Density-matrix bounds for HMgNH₂ as N–Mg–H3 bends, (6e, 7o)

The model geometry is planar C2v, with these bond lengths in Å: Mg–N 1.89; N–H1, N–H2 1.01; Mg–H3 1.72. Angles: N–Mg–H3 180°, H1–N–Mg 126°. From there the angle N–Mg–H3 is set to θ = 90°, 105°, 120°, 135°, 150°, 165° and 180°, the two arms turning rigidly in the molecular plane, so that the dihedral H1–N–Mg–H3 is 0°. At each point H is the Coulomb Hamiltonian of 6 electrons in the 7 natural orbitals of a ¹A′ CASSCF/cc-pVDZ solution, with 8 inner orbitals (7 a′, 1 a″) kept full. This finite model is defined by its integrals in double precision, and its lower bounds say nothing about the continuum.

Orbitals at 165° (Cs labels; main atomic weights; outer means beyond the valence shells):
1 (a′): σ(Mg–N); N 2p 55%, N 2s 26%
2 (a″): N 2pπ
3 (a′): σ(Mg–H3); H3 1s 70%, Mg 3s 17%
4 (a′): σ*(Mg–N, Mg–H3); Mg 3s 57%, H3 1s 26%
5 (a″): partly outer N p
6 (a′): on Mg; Mg 3p 63%, non-valence 28%
7 (a′): outer

E(θ) is H's lowest singlet eigenvalue, in millihartree (mEh) from −255.796 hartree. The correlation energy will mean its depth below the restricted Hartree–Fock solution of H that is reached from Φ, the closed-shell determinant of these orbitals with most weight in that state. How do the lower bounds hold up along this path, and do MP2 or coupled cluster fall below them?

Energy bounds are rounded outwards (lower ones down, upper ones up), and MP2, CCSD and CCSD(T) energies towards E. The bounds' gaps, and the percentages that follow, come from the printed numbers.

⟨H⟩ is linear in the one- and two-electron density matrices (the moments), so its minimum under conditions that every state obeys is a lower bound, here certified in interval arithmetic. The minimizing moments are called the optimum. With annihilators a, occupations n = a†a and their total N, ⟨B†B⟩ ≥ 0 for any linear combination B of monomials aa (D), a†a† (Q) or a†a (G). For aaa (T1) or a†aa (T2), the three-electron terms cancel in ⟨B†B + BB†⟩ ≥ 0. The moments are spin-invariant, and obey the sum rules ⟨X(N − 6)⟩ = ⟨XS_z⟩ = 0 for X = 1 or a†a.

Full CI gives the trial state Ψ (¹A′), which is numerically exact, so the gaps below are the lower bounds' own slack.
θ | natural occupations | weight of Φ | correlation energy | E ≤
90° | 1.98 1.97 1.93 0.07 0.03 0.02 0.01 | 0.94 | 71.7 | −11.679
105° | 1.98 1.97 1.94 0.05 0.03 0.02 0.01 | 0.95 | 68.5 | −30.280
120° | 1.98 1.98 1.95 0.04 0.02 0.02 0.01 | 0.95 | 66.5 | −43.856
135° | 1.98 1.98 1.96 0.04 0.02 0.02 0.01 | 0.96 | 65.3 | −53.639
150° | 1.98 1.98 1.96 0.04 0.02 0.02 0.01 | 0.96 | 64.6 | −60.301
165° | 1.98 1.98 1.96 0.04 0.02 0.02 0.01 | 0.96 | 64.2 | −64.158
180° | 1.98 1.98 1.96 0.04 0.02 0.02 0.01 | 0.96 | 64.1 | −65.410

Lower bounds, with each gap as a share of the correlation energy:
θ | DQ | DQG | DQG+T1 | DQG+T1+T2
90° | −126.6 (160%) | −13.449 (2.5%) | −12.279 (0.84%) | −11.810 (0.18%)
105° | −140.9 (161%) | −31.860 (2.3%) | −30.839 (0.82%) | −30.407 (0.19%)
120° | −152.3 (163%) | −45.334 (2.2%) | −44.394 (0.81%) | −43.980 (0.19%)
135° | −160.9 (164%) | −55.054 (2.2%) | −54.162 (0.80%) | −53.760 (0.19%)
150° | −166.6 (165%) | −61.674 (2.1%) | −60.810 (0.79%) | −60.420 (0.18%)
165° | −170.2 (165%) | −65.522 (2.1%) | −64.666 (0.79%) | −64.277 (0.19%)
180° | −171.7 (166%) | −66.779 (2.1%) | −65.923 (0.80%) | −65.529 (0.19%)
mean seconds | 0.2 | 0.4 | 0.8 | 4.3

Next is the DQG optimum, uncertified. An eigenvalue is the least value of a condition's mean square over B with coefficients of norm 1 (– if above −10⁻⁵).
θ | DQG gap | largest difference from Ψ's occupations | T1 eigenvalue | T2 eigenvalue | gap closed by T1
90° | 1.770 | 0.0037 | −0.0027 | −0.0037 | 66%
105° | 1.580 | 0.0031 | −0.0023 | −0.0033 | 65%
120° | 1.478 | 0.0028 | −0.0021 | −0.0030 | 64%
135° | 1.415 | 0.0027 | −0.0020 | −0.0030 | 63%
150° | 1.373 | 0.0026 | −0.0020 | −0.0029 | 63%
165° | 1.364 | 0.0026 | −0.0020 | −0.0028 | 63%
180° | 1.369 | 0.0026 | −0.0020 | −0.0029 | 63%

At 90°, where the DQG gap is largest in mEh, Ψ has the leading weights |2220000⟩ 0.941, |2202000⟩ 0.031, |1120110⟩ 0.0082 (digits are occupations of that point's natural orbitals, in order). The DQG optimum violates T1, for example on orbitals 1 [σ(Mg–N)], 2 [N 2pπ] and 5 [partly outer N p]. For B = a₅↑a₂↑a₁↑ (braces are anticommutators), {B†, B} = n₁↑n₂↑n₅↑ + (1−n₁↑)(1−n₂↑)(1−n₅↑) = 1 − n₁↑ − n₂↑ − n₅↑ + n₁↑n₂↑ + n₁↑n₅↑ + n₂↑n₅↑ has the rounded mean 0.0000 in Ψ, but −0.0010 in that optimum. Alone, this inequality gives E ≥ −13.360, closing 5.0% of the gap.

That optimum also violates T2, for example on orbitals 2 [N 2pπ], 4 [σ*(Mg–H3)] and 7 [outer]. Take B₁ = a†₇↑a₄↑a₂↑ and B₂ = a†₄↓a₇↓a₂↑.
rounded mean of | Ψ | DQG
{B₁†, B₁} = n₂↑n₄↑(1−n₇↑) + (1−n₂↑)(1−n₄↑)n₇↑ = n₇↑ + n₂↑n₄↑ − n₂↑n₇↑ − n₄↑n₇↑ | 0.0325 | 0.0351
{B₂†, B₂} = n₂↑(1−n₄↓)n₇↓ + (1−n₂↑)n₄↓(1−n₇↓) | 0.0041 | 0.0023
{B₁†, B₂} = [n₂↑ + (1−n₂↑)]a†₄↑a†₄↓a₇↓a₇↑ = a†₄↑a†₄↓a₇↓a₇↑ | 0.0104 | 0.0106
In the last column the cross term's size exceeds the Cauchy–Schwarz limit √(0.0351×0.0023) = 0.0090. For B = B₁ − 3B₂, ⟨B†B + BB†⟩ = 0.0351 + 9×0.0023 − 6×0.0106 = −0.0078, against 0.0070 in Ψ. Alone, this 2×2 block gives E ≥ −13.447, closing 0.1% of the gap.

At 165°, Ψ has the leading weights |2220000⟩ 0.958, |2202000⟩ 0.011, |2020200⟩ 0.0066. The DQG optimum violates T2, for example on orbitals 2 [N 2pπ], 4 [σ*(Mg–N, Mg–H3)] and 5 [partly outer N p]. For B = a†₄↓a₅↑a₂↑, {B†, B} = n₂↑(1−n₄↓)n₅↑ + (1−n₂↑)n₄↓(1−n₅↑) = n₄↓ − n₂↑n₄↓ + n₂↑n₅↑ − n₄↓n₅↑ has the mean 0.0006 in Ψ, but −0.0006 in that optimum. Alone, this inequality gives E ≥ −65.511, closing 0.8% of the gap.

MP2, CCSD (iterated from the CISD amplitudes) and CCSD(T) are floating-point values for the same H, on the restricted Hartree–Fock solution that Φ relaxes to.
θ | HOMO–LUMO gap (hartree) | MP2 | CCSD | CCSD(T)
90° | 0.57 | 7.6 | −11.47 | −11.574
105° | 0.63 | −12.6 | −30.083 | −30.175
120° | 0.67 | −27.1 | −43.671 | −43.754
135° | 0.70 | −37.3 | −53.463 | −53.539
150° | 0.72 | −44.3 | −60.133 | −60.203
165° | 0.73 | −48.3 | −63.995 | −64.061
180° | 0.73 | −49.5 | −65.247 | −65.313
All the values shown lie above the upper bounds, and so above E.

One point's lower bound and another's upper bound enclose E(90°) − E(180°), which the trial energies put at 53.731.
conditions | at least | at most | width over that
DQG | −13.449 − (−65.410) = 51.961 | −11.679 − (−66.779) = 55.1 | 5.8%
DQG+T1 | −12.279 − (−65.410) = 53.131 | −11.679 − (−65.923) = 54.244 | 2.1%
DQG+T1+T2 | −11.810 − (−65.410) = 53.6 | −11.679 − (−65.529) = 53.85 | 0.47%
DQG+T1 proves that 180° is the lowest of these points in this orbital space, whereas DQG cannot rule out 165°.